A relativistic kinetic energy with a quadratic-plus-quartic potential in three dimensions

(a) A particle in three dimensions has H = √(p² + M²) + V with M = 2 and V = 2r⁴ + 4r² (ħ = c = 1). Enclose its lowest energy E₀ with angular momentum ℓ = 1.
(b) As in (a), with V = 4r⁴ + 4r².
(c) As in (a), with V = 9r⁴ + 4r².

Bounds are rounded outwards (lower ones down, upper ones up), and Kato's constant is rounded down. Gaps and percentages come from the rounded numbers as printed.

(a) Writing ψ = rYf(r), with Y a spherical harmonic, makes f a radial function in 5 dimensions, on which |p| acts as it does there. As e^(−t|p|) preserves positivity, Barta's |p| ≥ (|p|φ)/φ holds for φ > 0. On the Poisson kernel b(b² + r²)^(−3), and on its integral over b, |p| acts as −∂/∂b. By Cauchy–Schwarz, √(p² + M²) ≥ k|p| + M√(1 − k²) for 0 ≤ k ≤ 1.

Kato's inequality has the constant π/2 > 25/16 here, so |p| ≥ (25/16)/r. With k = 4/5 and U = V + (4/5)((25/16)/r),
  r(U − 29/8) = 2r⁵ + 4r³ − 29r/8 + 5/4 = (r − 1/2)²(2r³ + 2r² + 11r/2 + 5) ≥ 0
so E₀ ≥ 29/8 + 6/5 = 193/40 > 4.82.

φ = (1/4 + r²)^(−2) gives |p| ≥ 2/(1/4 + r²). With k = 12/13 and U = V + (12/13)(2/(1/4 + r²)),
  (4r² + 1)(U − 14/3) = 8r⁶ + 18r⁴ − 44r²/3 + 106/39 = (r² − 1/3)²(8r² + 70/3) + 44/351 ≥ 0
so E₀ ≥ 14/3 + 10/13 = 212/39 > 5.43.

φ = (4/9 + r²)^(−3) gives |p| ≥ (10/3 − 3r²/2)/(4/9 + r²). With k = 12/13 and U = V + (12/13)((10/3 − 3r²/2)/(4/9 + r²)),
  (9r² + 4)(U − 49/10) = 18r⁶ + 44r⁴ − 5273r²/130 + 526/65 = (r² − 3/8)²(18r² + 115/2) + 67r²/2080 + 53/8320 ≥ 0
so E₀ ≥ 49/10 + 10/13 = 737/130 > 5.66.

Upper bound. The state f = e^(−a²r²/2) has ⟨H⟩ ≤ √(5a²/2 + 4) + 35/(2a⁴) + 10/a², by concavity of the root. That is least near a = 2.73, and a = 8/3 gives E₀ ≤ 14/3 + 2835/8192 + 45/32 < 6.42.

So 5.66 ≤ E₀ ≤ 6.42, a gap of 18% of the height above M + min V (4.26). Numerically (uncertified) E₀ ≈ 6.263. On the same scale the lower bounds 4.82, 5.43 and 5.66 miss it by 34%, 20% and 14%, and the upper by 3.7%.

(b) Kato's inequality has the constant π/2 > 25/16 here, so |p| ≥ (25/16)/r. With k = 4/5 and U = V + (4/5)((25/16)/r),
  r(U − 11/3) = 4r⁵ + 4r³ − 11r/3 + 5/4 = r(r − 1/2)²(4r² + 4r + 7) + 6(r − 65/144)² + 95/3456 ≥ 0
so E₀ ≥ 11/3 + 6/5 = 73/15 > 4.86.

φ = (1/4 + r²)^(−2) gives |p| ≥ 2/(1/4 + r²). With k = 12/13 and U = V + (12/13)(2/(1/4 + r²)),
  (4r² + 1)(U − 39/8) = 16r⁶ + 20r⁴ − 31r²/2 + 261/104 = 16r²(r² − 1/4)² + 28(r² − 33/112)² + 459/5824 ≥ 0
so E₀ ≥ 39/8 + 10/13 = 587/104 > 5.64.

φ = (9/16 + r²)^(−3) gives |p| ≥ (15/4 − 4r²/3)/(9/16 + r²). With k = 12/13 and U = V + (12/13)((15/4 − 4r²/3)/(9/16 + r²)),
  (16r² + 9)(U − 41/8) = 64r⁶ + 100r⁴ − 854r²/13 + 963/104 = 64r²(r² − 1/4)² + 132(r² − 151/572)² + 903/14872 ≥ 0
so E₀ ≥ 41/8 + 10/13 = 613/104 > 5.89.

Upper bound. The state f = e^(−a²r²/2) has ⟨H⟩ ≤ √(5a²/2 + 4) + 35/a⁴ + 10/a², by concavity of the root. That is least near a = 2.93, and a = 3 gives E₀ ≤ √106/2 + 35/81 + 10/9 = 125/81 + √106/2 < 6.70.

So 5.89 ≤ E₀ ≤ 6.70, a gap of 18% of the height above M + min V (4.52). Numerically (uncertified) E₀ ≈ 6.518. On the same scale the lower bounds 4.86, 5.64 and 5.89 miss it by 37%, 19% and 14%, and the upper by 4.0%.

(c) Kato's inequality has the constant π/2 > 25/16 here, so |p| ≥ (25/16)/r. With k = 12/13 and U = V + (12/13)((25/16)/r),
  r(U − 17/4) = 9r⁵ + 4r³ − 17r/4 + 75/52 = r(r − 1/2)²(9r² + 9r + 43/4) + (17/2)(r − 111/272)² + 3027/113152 ≥ 0
so E₀ ≥ 17/4 + 10/13 = 261/52 > 5.01.

φ = (1/4 + r²)^(−2) gives |p| ≥ 2/(1/4 + r²). With k = 12/13 and U = V + (12/13)(2/(1/4 + r²)),
  (4r² + 1)(U − 83/16) = 36r⁶ + 25r⁴ − 67r²/4 + 457/208 = 36r²(r² − 1/4)² + 43(r² − 19/86)² + 879/8944 ≥ 0
so E₀ ≥ 83/16 + 10/13 = 1239/208 > 5.95.

φ = (25/64 + r²)^(−3) gives |p| ≥ (25/8 − 8r²/5)/(25/64 + r²). With k = 12/13 and U = V + (12/13)((25/8 − 8r²/5)/(25/64 + r²)),
  (64r² + 25)(U − 219/40) = 576r⁶ + 481r⁴ − 4484r²/13 + 4965/104 = (r² − 1/4)²(576r² + 9930/13) + 67r⁴/13 + r² ≥ 0
so E₀ ≥ 219/40 + 10/13 = 3247/520 > 6.24.

Upper bound. The state f = e^(−a²r²/2) has ⟨H⟩ ≤ √(5a²/2 + 4) + 315/(4a⁴) + 10/a², by concavity of the root. That is least near a = 3.24, and a = 10/3 gives E₀ ≤ √286/3 + 5103/8000 + 9/10 < 7.18.

So 6.24 ≤ E₀ ≤ 7.18, a gap of 19% of the height above M + min V (4.97). Numerically (uncertified) E₀ ≈ 6.970. On the same scale the lower bounds 5.01, 5.95 and 6.24 miss it by 39%, 21% and 15%, and the upper by 4.2%.